Nucleation of superconductivity in a film in a uniform magnetic field

The linearized Ginzburg–Landau operator H = −∂²/∂x² + (−i∂/∂y − A(x))² acts in the continuum strip, with ∂ψ/∂x = 0.25ψ at x = 0 and ∂ψ/∂x = −0.25ψ at x = 2.5. The field B = A′ is 1 for 0 < x < 2.5, and A(0) = 0. Enclose E, the bottom of the spectrum.

Bounds are rounded outwards (lower ones down, upper ones up), and the least values of G and the parabolas' minima are rounded down. Gaps come from the printed numbers.

Here A = x. For ψ = e^(iky)f(x), the potential for f is (A − k)², with lowest level E(k).

From above, take f = 21 + 8x − 4x² on 0 < x < 2.5.
x | ∫f² | ∫f′² | ∫Af² | ∫A²f²
0 to 2.5 | 3895/3 | 280/3 | 36325/24 | 196375/84
The best k is ⟨A⟩ ≈ 1.16576, with energy 0.0719 + 1.8006 − 1.3590 + 0.1342 (the last from the boundary), so E ≤ 0.648.

At k = 1.2, for any continuous F, expanding ∫(f′ + Ff)² ≥ 0 bounds E(k) by the least of G = F′ − F² + (A − 1.2)².
x | F | G | least
0 to 0.25 | −0.25 − 0.32x | 1.0575 − 2.56x + 0.8976x² | 0.473
0.25 to 0.5 | −0.35 + 0.08x | 1.3975 − 2.344x + 0.9936x² | 0.473
0.5 to 0.75 | −0.49 + 0.36x | 1.5599 − 2.0472x + 0.8704x² | 0.514
0.75 to 1 | −0.58 + 0.48x | 1.5836 − 1.8432x + 0.7696x² | 0.510
1 to 1.25 | −0.58 + 0.48x | 1.5836 − 1.8432x + 0.7696x² | 0.479
1.25 to 1.5 | −0.58 + 0.48x | 1.5836 − 1.8432x + 0.7696x² | 0.482
1.5 to 1.75 | −0.46 + 0.4x | 1.6284 − 2.032x + 0.84x² | 0.470
1.75 to 2 | −0.18 + 0.24x | 1.6476 − 2.3136x + 0.9424x² | 0.484
2 to 2.25 | 0.46 − 0.08x | 1.1484 − 2.3264x + 0.9936x² | 0.470
2.25 to 2.5 | 1.45 − 0.52x | −1.1825 − 0.892x + 0.7296x² | 0.504
The boundary terms have the right sign, as F(0) = −0.25 ≥ −0.25 and F(2.5) = 0.15 ≤ 0.25, so E(1.2) ≥ 0.470, against an uncertified estimate of 0.634.

A ranges from 0 to 2.5, and beyond those k the potential only rises. In between, E(k) − k² is a minimum of functions linear in k, so it's concave and lies above its chords. Fine step potentials bound E(k) at each node:
k | E(k) ≥ | parabola below E back to the last node (rounded) | its minimum
0 | 1.243 | – | –
0.9 | 0.661 | k² − 1.5467k + 1.2430 | 0.644 at 0.77
1.1 | 0.637 | k² − 2.1200k + 1.7590 | 0.635 at 1.06
1.2 | 0.633 | k² − 2.3400k + 2.0010 | 0.632 at 1.17
1.29 | 0.633 | k² − 2.4900k + 2.1810 | 0.630 at 1.245
1.4 | 0.637 | k² − 2.6536k + 2.3921 | 0.631 at 1.33
1.6 | 0.661 | k² − 2.8800k + 2.7090 | 0.635 at 1.44
2.5 | 1.243 | k² − 3.4533k + 3.6263 | 0.644 at 1.73
The weakest stretch, 1.2 to 1.29, gives E ≥ 0.630.

Finite elements at k = 1.25 give E ≤ 0.63331. Adding nodes where the bound is weakest, with each E(k) bounded to five places:
nodes | weakest k | lower | gap/max abs(B) | seconds
2 | 1.25 | −0.32 | 0.95 | 0.05
4 | 0.85 | 0.51 | 0.12 | 0.09
7 | 1.29 | 0.6257 | 0.0076 | 0.1
11 | 1.17 | 0.63289 | 4.2e-4 | 0.2
13 | 1.24 | 0.63316 | 1.5e-4 | 0.2
With 13 nodes, the parabolas stay above the unrounded upper bound outside [1.2, 1.29], so any minimizing k lies there.

At k = 1.25, ⟨x⟩ ≈ 1.25, ⟨(A − k)²⟩ ≈ 0.425 and E″ ≈ 0.41 (uncertified). The commutator bound H ≥ B ≥ 1 is false here, as it omits a boundary term.